Ground state of a quantum tree with six Dirichlet ends

The wires are AB, AD, BC, CE, CF, DG, EH, AO, BO, DO, EO, FO, FO of length 1. On each, the Hamiltonian is −d²/dx². At an end marked O, ψ = 0. At the vertices A to H, ψ is continuous and its outgoing slopes add up to zero. Bound the lowest level λ₁.

Bounds are rounded outwards (lower ones down, upper ones up), and the tabulated energies are rounded up. Gaps come from the printed bounds.

The total length is 13, and cutting DG or EH would isolate a part from O, so rearrangement onto an interval with one free end gives λ₁ ≥ π²/676 ≥ 0.0146.

The torsion function w solves −w″ = 1. Its vertex values, named after the vertices, obey Σ(own − neighbour's)/ℓ = Σℓ/2, summed over a vertex's wires, of lengths ℓ:

6A − 2B − 2D = 3
−2A + 6B − 2C = 3
−2B + 6C − 2E − 2F = 3
−2A + 6D − 2G = 3
−2C + 6E − 2H = 3
−2C + 6F = 3
−2D + 2G = 1
−2E + 2H = 1

So (A, B, C, D, E, F, G, H) = (480, 505, 618, 518, 587, 345, 657, 726)/278.

wire | ℓ | w, with x from the first end | maximum | ∫w | ∫w²
AB | 1 | 240/139 + 82x/139 − x²/2 | 1.901 at x = 82/139 | 1.8549 | 3.4428
AD | 1 | 240/139 + 177x/278 − x²/2 | 1.929 at x = 177/278 | 1.8783 | 3.5309
BC | 1 | 505/278 + 126x/139 − x²/2 | 2.227 at x = 126/139 | 2.1031 | 4.4383
CE | 1 | 309/139 + 54x/139 − x²/2 | 2.298 at x = 54/139 | 2.2506 | 5.0676
CF | 1 | 309/139 − 67x/139 − x²/2 | 2.223 at C | 1.8153 | 3.3772
DG | 1 | 259/139 + x − x²/2 | 2.363 at G | 2.1966 | 4.8475
EH | 1 | 587/278 + x − x²/2 | 2.6115 at H | 2.4448 | 5.9995
AO | 1 | 240/139 − 341x/278 − x²/2 | 1.727 at A | 0.9466 | 1.1460
BO | 1 | 505/278 − 183x/139 − x²/2 | 1.817 at B | 0.9916 | 1.2597
DO | 1 | 259/139 − 379x/278 − x²/2 | 1.863 at D | 1.0150 | 1.3209
EO | 1 | 587/278 − 224x/139 − x²/2 | 2.112 at E | 1.1391 | 1.6705
FO | 1 | 345/278 − 103x/139 − x²/2 | 1.241 at F | 0.7038 | 0.6251
FO | 1 | 345/278 − 103x/139 − x²/2 | 1.241 at F | 0.7038 | 0.6251

For a positive function, the least value of −w″/w is a lower bound (Barta), so λ₁ ≥ 1/max w ≥ 0.3829. As a trial state, w gives λ₁ ≤ ∫w/∫w² ≈ 20.044/37.351, at most 0.5367.

Grounding one more vertex (ψ = 0 there) gives a lowest level of at most λ₂. The new torsion function peaks at 27/11 for A, 57/26 for B, 57/26 for C, 2.547 for D, 2.292 for E, 51/22 for F, 2.580 for G and 2.329 for H. With B grounded it has A = 1, C = 18/13, D = 3/2, E = 22/13, F = 25/26, G = 2, H = 57/26 and peaks at H, so Barta gives λ₂ ≥ 0.456.

With more digits, the energy of w is 20.0438/37.3510 ≈ 0.53663, and its variance is 13/37.3510 − 0.53663² ≈ 0.06008. Temple's inequality needs λ₂ above that energy, so 0.456 is of no use with w. Each further step solves −v″ = w and replaces w by v. The table gives its energy and variance, and Temple's bound both with λ₂ ≥ 0.456 and with λ₂ ≥ 0.688, which an exact count of levels proves.

step | upper | variance | lower, with 0.456 | with 0.688 | smaller gap/upper | time so far
1 | 0.53664 | 0.06008 | no bound | 0.1397 | 74% | <1 ms
2 | 0.5241 | 0.00133 | no bound | 0.5159 | 1.6% | 2 ms
3 | 0.5225 | 0.00028 | no bound | 0.5208 | 0.33% | 6 ms
4 | 0.52197 | 0.00011 | no bound | 0.52130 | 0.13% | 9 ms

With the bound on λ₂ at 1.32 times the last energy, this converges slowly. On a wire of length ℓ, a solution of energy k² is fixed by its end values, which allows an exact count. The number of levels below k² is Σ⌊kℓ/π⌋ plus the number of negative Gaussian pivots of the vertex matrix with diagonal Σ cot kℓ and off-diagonals −1/sin kℓ.

Here every kℓ is below π, so only the pivots count.

k | pivots, A to H | count
0.722 | 3.41, 2.73, 2.57, 2.52, 2.50, 2.16, 0.204, 0.00048 | 0
0.7221 | 3.41, 2.73, 2.57, 2.51, 2.50, 2.16, 0.203, −0.00019 | 1

The count alone gives 0.52128 ≤ λ₁ ≤ 0.52143. The iteration's best lower bound is sharper, so in all 0.52130 ≤ λ₁ ≤ 0.52143.